Density-matrix conditions for a seven-site cluster with 14 bonds in the Hubbard model

The seven sites have one orbital each, and the 14 bonds are 1–2–3–4–5–6, 1–4, 1–6, 1–7, 2–5, 2–7, 3–6, 3–7, 4–6 and 5–7. The Hamiltonian is H = −t Σ hᵢⱼ + U Σ nᵢ↑nᵢ↓, where hᵢⱼ = Σσ (c†ᵢσ cⱼσ + h.c.) hops along a bond. Here t = −1 and U = 6, so energies are in units of |t|.

We bound E₀, the lowest energy of this finite lattice model with seven electrons and any spin, by minimizing ⟨H⟩ under conditions that every two-electron density matrix obeys. The dual solutions are verified in interval arithmetic.

Bounds are rounded outwards (lower ones down, upper ones up). Gaps, gains and their percentages come from the printed numbers.

The one-electron levels are −3, −1 (twice), 0 (twice), 1 and 4, so seven free electrons leave an open shell, with one in the two orbitals at 0. The best determinant found gives E₀ ≤ −3.315 and a Lanczos vector of spin 1/2 over 1225 determinants gives E₀ ≤ −3.672, a correlation energy of 0.357.

Averaged over spin rotations and the 48 permutations of the sites that preserve H, the one- and two-electron density matrices have 65 distinct entries, which fix ⟨H⟩ and are tied by ⟨Σnᵢ⟩ = 7 and ⟨c†c(Σnᵢ − 7)⟩ = 0. Condition D asks for ⟨A†A⟩ ≥ 0 for every combination A of products cc, which gives blocks of 28 singlet and 21 triplet pairs. Alone, it lets all 21 electron pairs take the ground state of two electrons with the one-body terms divided by 6. That energy is at least −0.8625 for a singlet and −0.6667 for a triplet, so E₀ ≥ 21×(−0.8625) = −18.1125. This puts 6.12 electrons in one orbital.

Q does the same for c†c†, and G for c†c less a constant, with 49 charge and 49 spin operators. T1 and T2 ask for ⟨A†A + AA†⟩ ≥ 0 with A made of ccc or of c†cc, in which three-electron terms cancel; T2 has 343 spin-½ and 147 spin-3/2 operators. Symmetry splits the blocks further.

conditions | largest block | seconds | E₀ ≥ | gap/correlation energy
DQ | 10 | 0.07 | −5.477 | 506%
DG | 13 | 0.1 | −4.637 | 270%
DQG | 13 | 0.1 | −4.420 | 210%
DQG + T1 | 22 | 0.1 | −4.033 | 101%
DQG + T2 terms within a bond | 18 | 0.1 | −4.397 | 203%
DQG + T2 terms on any two sites | 33 | 0.1 | −4.277 | 169%
DQG + T1 + T2 | 69 | 0.5 | −3.929 | 72%
DQG at Sᶻ = ½, without the spin average | 25 | 0.2 | −4.285 | 172%

The optima found violate the missing conditions by these lowest eigenvalues, for A with a unit vector of coefficients over distinct products of spin orbitals.

optimum | Q (singlet, triplet) | G (charge, spin) | T1 (spin ½, 3/2) | T2 (spin ½, 3/2)
D | −2.2, −2.2 | −2.5, −15 | −2.3, −2.3 | −15, −15
DQ | imposed | −0.27, −0.45 | −0.14, −0.12 | −0.56, −0.55
DG | −0.097, ≥ 0 | imposed | −0.18, −0.032 | −0.17, −0.067
DQG | imposed | imposed | −0.10, −0.034 | −0.095, −0.065
DQG + T1 | imposed | imposed | imposed | −0.020, −0.032

A most violated T2 operator at the DQG optimum has 0.1%, 75.1% and 24.8% of its weight on one, two and three sites. Of the 0.491 that T1 and T2 gain together, T1 alone brings 79% and T2 within bonds 5%. Taking one block out of DQG lowers its unrounded bound by 0.362 for G's spin block, 0.235 for D's singlets, 0.217 for Q's singlets and 0.052 for G's charge block, and by under 0.001 for D's triplets or Q's triplets. Some of the uncertified optimal moments compare with the symmetry-averaged trial state's as follows.

moment | DQ | DQG | all five | trial state
⟨n₁⟩ | 0.981 | 0.993 | 1.006 | 1.010
⟨n₂⟩ | 1.014 | 1.005 | 0.995 | 0.993
⟨n₁↑n₁↓⟩ | 0.034 | 0.047 | 0.058 | 0.062
⟨n₂↑n₂↓⟩ | 0.056 | 0.069 | 0.068 | 0.069
⟨h₁₂⟩ | −0.452 | −0.454 | −0.446 | −0.431
⟨h₂₇⟩ | −1.006 | −0.737 | −0.627 | −0.633
⟨S₁·S₂⟩ | −0.182 | −0.140 | −0.180 | −0.168
⟨S₂·S₇⟩ | −0.716 | −0.236 | −0.190 | −0.206
natural occupation 3 | 1.517 | 1.374 | 1.309 | 1.309
natural occupation 4 | 0.902 | 0.947 | 0.986 | 1.000
natural occupation 5 | 0.902 | 0.947 | 0.986 | 1.000

As the electron number N varies, the first three rungs give these lower bounds.

N | best determinant | trial spin | E₀ ≤ | DQ | DG | DQG | last gap/correlation energy
3 | −5.667 | 1/2 | −6.184 | −6.620 | −6.299 | −6.299 | 22%
4 | −6.317 | 0 | −6.895 | −7.412 | −7.016 | −7.008 | 20%
5 | −5.800 | 1/2 | −6.349 | −7.388 | −6.809 | −6.796 | 81%
6 | −4.786 | 1 | −5.263 | −6.908 | −6.269 | −6.158 | 188%
7 | −3.315 | 1/2 | −3.672 | −5.477 | −4.637 | −4.420 | 210%
8 | 0.721 | 1 | −0.415 | −1.987 | −1.481 | −0.897 | 42%
9 | 5.752 | 1/2 | 4.797 | 3.397 | 2.750 | 4.348 | 47%